Positive operators on two qubits: is (A + B)² ≥ A²?

X, Y, Z are Pauli matrices, and a string is a product of them. Show that A and B are nonnegative, and decide whether (A + B)² ≥ A², as it would be for numbers.
  (a) A = 5 + 2X₁ − 4Z₁X₂; B = 5 − 4X₂ + 3Y₁Y₂
  (b) A = 5 − 4X₁ − 2Z₁X₂; B = 5 − X₂ − 4Y₁Y₂
  (c) A = 5 + 4X₁ − 2Z₁X₂; B = 4 + X₂ − 3Y₁Y₂

Bounds are rounded outwards (lower ones down, upper ones up).

(a) A sum Σ aP of mutually anticommuting strings squares to Σ a², so it is at least −√(Σ a²). Splitting the terms into such groups,
  2X₁ − 4Z₁X₂ ≥ −√(4 + 16) = −2√5
and A ≥ 5 − 2√5 ≥ 0.52. Likewise
  −4X₂ + 3Y₁Y₂ ≥ −√(16 + 9) = −5
and B ≥ 0. If A and B commuted, that would settle it. But AB − BA = 12iZ₁Y₂.

Anticommuting pairs drop out of the symmetric product: AB + BA = 50 − 16X₁X₂ + 20X₁ + 32Z₁ − 24X₁Z₂ − 40Z₁X₂ − 40X₂ + 30Y₁Y₂, and B² = 50 − 40X₂ + 30Y₁Y₂. The question is whether M = (A + B)² − A² = AB + BA + B² = 100 + 4H is nonnegative, where H = −4X₁X₂ + 5X₁ + 8Z₁ − 6X₁Z₂ − 10Z₁X₂ − 20X₂ + 15Y₁Y₂.

Take the state (unnormalized, with Z = 1 on ↑):
  3|↑↑⟩ − |↑↓⟩ + 5|↓↑⟩ + 7|↓↓⟩ on sites 1 and 2, with ⟨X₁⟩ = 4/21, ⟨Z₁⟩ = −16/21, ⟨X₂⟩ = 16/21, ⟨X₁X₂⟩ = 8/21, ⟨X₁Z₂⟩ = 11/21, ⟨Y₁Y₂⟩ = −13/21, ⟨Z₁X₂⟩ = −19/21
This gives ⟨H⟩ = −4·(8/21) + 5·(4/21) + 8·(−16/21) − 6·(11/21) − 10·(−19/21) − 20·(16/21) + 15·(−13/21) = −177/7 ≤ −25.2857. Then ⟨M⟩ = 100 + 4·(−177/7) = −8/7 ≤ −1.1428, so the inequality is false. M's least eigenvalue (uncertified) is about −1.251.

(b) Grouping the terms,
  −4X₁ − 2Z₁X₂ ≥ −√(16 + 4) = −2√5
and A ≥ 5 − 2√5 ≥ 0.52. Likewise
  −X₂ − 4Y₁Y₂ ≥ −√(1 + 16) = −√17
and B ≥ 5 − √17 ≥ 0.87. But AB − BA = 32iZ₁Y₂.

Now AB + BA = 50 + 8X₁X₂ − 40X₁ + 4Z₁ + 16X₁Z₂ − 20Z₁X₂ − 10X₂ − 40Y₁Y₂, and B² = 42 − 10X₂ − 40Y₁Y₂. The question is whether M = AB + BA + B² = 92 + 4H is nonnegative, where H = 2X₁X₂ − 10X₁ + Z₁ + 4X₁Z₂ − 5Z₁X₂ − 5X₂ − 20Y₁Y₂.

Take the state:
  3|↑↑⟩ + 3|↑↓⟩ + 3|↓↑⟩ − |↓↓⟩ on sites 1 and 2, with ⟨X₁⟩ = ⟨X₂⟩ = ⟨X₁X₂⟩ = 3/7, ⟨Z₁⟩ = 2/7, ⟨X₁Z₂⟩ = ⟨Y₁Y₂⟩ = ⟨Z₁X₂⟩ = 6/7
This gives ⟨H⟩ = 2·(3/7) − 10·(3/7) + 2/7 + 4·(6/7) − 5·(6/7) − 5·(3/7) − 20·(6/7) = −163/7 ≤ −23.2857. Then ⟨M⟩ = 92 + 4·(−163/7) = −8/7 ≤ −1.1428, so the inequality is false. M's least eigenvalue is about −1.321.

(c) Grouping the terms,
  4X₁ − 2Z₁X₂ ≥ −√(16 + 4) = −2√5
and A ≥ 5 − 2√5 ≥ 0.52. Likewise
  X₂ − 3Y₁Y₂ ≥ −√(1 + 9) = −√10
and B ≥ 4 − √10 ≥ 0.83. But AB − BA = −24iZ₁Y₂.

Now AB + BA = 40 + 8X₁X₂ + 32X₁ − 4Z₁ + 12X₁Z₂ − 16Z₁X₂ + 10X₂ − 30Y₁Y₂, and B² = 26 + 8X₂ − 24Y₁Y₂. The question is whether M = AB + BA + B² = 66 + 2H is nonnegative, where H = 4X₁X₂ + 16X₁ − 2Z₁ + 6X₁Z₂ − 8Z₁X₂ + 9X₂ − 27Y₁Y₂.

Take the state:
  |↑↑⟩ + 4|↑↓⟩ + 4|↓↑⟩ − 4|↓↓⟩ on sites 1 and 2, with ⟨X₁⟩ = ⟨X₂⟩ = −24/49, ⟨Z₁⟩ = −15/49, ⟨X₁X₂⟩ = 24/49, ⟨X₁Z₂⟩ = ⟨Y₁Y₂⟩ = ⟨Z₁X₂⟩ = 40/49
This gives ⟨H⟩ = 4·(24/49) + 16·(−24/49) − 2·(−15/49) + 6·(40/49) − 8·(40/49) + 9·(−24/49) − 27·(40/49) = −1634/49 ≤ −33.3469. Then ⟨M⟩ = 66 + 2·(−1634/49) = −34/49 ≤ −0.6938, so the inequality is false. M's least eigenvalue is about −0.735.